Second-order bounds on the local spin of Mg in triplet MgP⁺

MgP⁺ has a bond of 2.46 Å, with z pointing from Mg to P. Ĥ is the Coulomb Hamiltonian of 6 electrons (20 more are frozen) in 8 orbitals: 7σ² 8σ² 3π² of Hartree–Fock (ROHF) in cc-pVTZ, and the 4 virtual combinations closest to the ANO-RCC-MB space. Its rounded integrals define a finite-basis problem, not the continuum one. Energies are in Eh, with totals counted from E(ROHF) = −540.088 Eh. The spin-averaged Fock levels are 7σ −0.892 (86% on P), 8σ −0.526 (66% on P), 3π −0.334 (95% on P), 9σ −0.225 (82% on Mg), 4π −0.112 (95% on Mg) and 10σ 0.024 (70% on Mg). Percentages are uncertified weights of orbitals on atoms and, below, of vectors in excitations i → a of the ROHF determinant (only the largest are listed).

ψ is the lowest of 384 ³A₂ states (in C₂v), and A is the local spin of Mg, S² of the electrons in its valence atomic orbitals. Operators are projected on these states. Atomic orbitals are the valence ANO-RCC-MB functions, projected on the active orbitals and Löwdin-orthogonalized. Enclose ⟨A⟩ in ψ with a width quadratic in the error of the trial states φ: configuration interaction truncated by excitation rank. A sharp floor under the second level may be used. Bounds are rounded outwards. Widths are taken from the printed bounds; other table entries, intermediate steps and diagnostics use unrounded values.

As exceptions, shares of the width and ratios quoted in the text come from the printed numbers. The bound s on the sine of φ's angle to ψ is rounded up.

On the ³A₂ states, verified factorizations give A₋ = 0 ≤ A ≤ A₊ = 6. The second ³A₂ level (84% 8σ → 9σ), rounded down, is β = 0.063. A verified Cholesky factorization of Ĥ − β plus a rank-one term proves that only ψ lies below it (this step needs the whole matrix, and is not timed below). Let E and a be the means in φ, r = (Ĥ − E)φ, σ = ‖r‖ and f = (A − a)φ. By Temple and Eckart, the sine of φ's angle to ψ is at most s = σ/√(σ² + (β − E)²).

For x ⊥ φ, subtracting [Ĥ, |x⟩⟨φ| − |φ⟩⟨x|] from A leaves ⟨A⟩ unchanged since ψ is an eigenstate (the hypervirial theorem). In φ, the mean becomes a′ = a − 2⟨r, x⟩ and the spread ρ = ‖f − Kx‖, where K is Ĥ − E projected off φ. Splitting ψ along and across φ then puts ⟨A⟩ between a′ ∓ 2sρ + s²(A∓ − a′ ∓ 2σ‖x‖), and solving Kx ≈ f removes the term linear in s.

CISDTQ has E = −0.0314 and σ = 0.003094, so s = 0.003094/√(0.003094² + 0.0944²) ≈ 0.0328. It has a = 0.68576, ‖f‖ = 0.5935 and ⟨r, f⟩ = −4.53×10⁻⁶. On f, K has mean 0.55186 and root mean square 0.64797, so the best multiple is x = (0.55186/0.64797²) f = 1.31 f, with ρ = 0.5935×√(1 − (0.55186/0.64797)²) ≈ 0.311. With x minimizing ρ among m vectors f, Kf, …:
m | ms | ρ | ‖x‖ | a′ | 2sρ | lower | upper
0 | – | 0.594 | 0 | 0.68576 | 0.0389 | 0.646 | 0.731
1 | 2 | 0.311 | 0.780 | 0.68577 | 0.0204 | 0.664 | 0.712
2 | 7 | 0.193 | 1.19 | 0.68580 | 0.0127 | 0.672 | 0.705
4 | 12 | 0.0878 | 1.60 | 0.68581 | 0.00576 | 0.679 | 0.698
8 | 18 | 0.0283 | 1.81 | 0.68580 | 0.00185 | 0.683 | 0.694
16 | 25 | 0.00179 | 1.89 | 0.68580 | 0.000117 | 0.6849 | 0.6917
32 | 38 | 6.46×10⁻⁷ | 1.89 | 0.68580 | 4.23×10⁻⁸ | 0.6850 | 0.6916

At m = 16 the bounds are 0.68580 − 0.000117 − 0.00107×(0.686 + 0.012) and 0.68580 + 0.000117 + 0.00107×(5.314 + 0.012). The two terms in ρ are then 3.4% of the width, against 92% at m = 0. The last x is 23% 8σ → 9σ, 21% 3π → 4π and 15% 8σ² → 9σ², and its largest contributions to a′ − a are 1.2×10⁻⁵ (7σ² 8σ² 3π → 9σ² 4π 10σ²), 1.2×10⁻⁵ (7σ 8σ² 3π² → 9σ² 4π² 10σ) and 5.3×10⁻⁶ (7σ² 8σ² → 9σ² 4π²).

Diagonalization gives 0.685799, from which these errors are counted. Each row uses the first m within 15% of its best width (before clipping to A's range), and the last column divides its width by 0.178, the distance from ROHF's 0.508 to the uncertified true 0.686 (A₋ or A₊ marks a bound no better than that):
φ | dimension | σ | s | error of a | of the last a′ | width at m = 0 | m used | lower | upper | relative width
ROHF | 1 | 0.127 | 0.896 | −0.18 | 0.013 | 6.0 | 1 | A₋ | 5.7 | 32
CIS | 15 | 0.124 | 0.880 | −0.18 | 0.025 | 5.8 | 1 | A₋ | 5.5 | 31
CISD | 85 | 0.0347 | 0.349 | 0.00088 | −0.00068 | 1.7 | 8 | 0.56 | 1.37 | 4.6
CISDT | 227 | 0.0119 | 0.125 | −0.0015 | −3.8×10⁻⁵ | 0.40 | 8 | 0.66 | 0.78 | 0.67
CISDTQ | 349 | 0.00309 | 0.0328 | −4.0×10⁻⁵ | −2.5×10⁻⁶ | 0.085 | 16 | 0.6849 | 0.6917 | 0.038
CISDTQ5 | 383 | 0.000204 | 0.00217 | 4.5×10⁻⁸ | <10⁻⁸ | 0.0052 | 32 | 0.685795 | 0.685824 | 0.00016

From CIS to CISDTQ5, s falls 410-fold, the plain width 1100-fold and the corrected one 190000-fold. The ROHF value, 0.5078068, is first excluded by CISD, and CISDTQ5 proves that correlation in this space raises ⟨A⟩ by 0.177988 to 0.178018.

Changing Mg–P from 2.46 Å, with new orbitals, CISDTQ5 gives:
Mg–P | ROHF | range | s | m | ρ | a′ | lower | upper
2.10 Å | 0.56 | [0, 6] | 0.0029 | 32 | 1.9×10⁻⁷ | 0.703158 | 0.703152 | 0.703200
2.90 Å | 0.44 | [0, 6] | 0.00071 | 32 | 1.7×10⁻⁶ | 0.6717270 | 0.6717266 | 0.6717297
3.30 Å | 0.38 | [0, 6] | 7.8×10⁻⁵ | 32 | 1.8×10⁻⁶ | 0.6723089 | 0.6723089 | 0.6723090
3.90 Å | 0.32 | [0, 6] | 3.9×10⁻⁵ | 32 | 6.2×10⁻⁶ | 0.6972055 | 0.6972055 | 0.6972056

So ⟨A⟩ is lower at 2.90 Å than at any other value shown.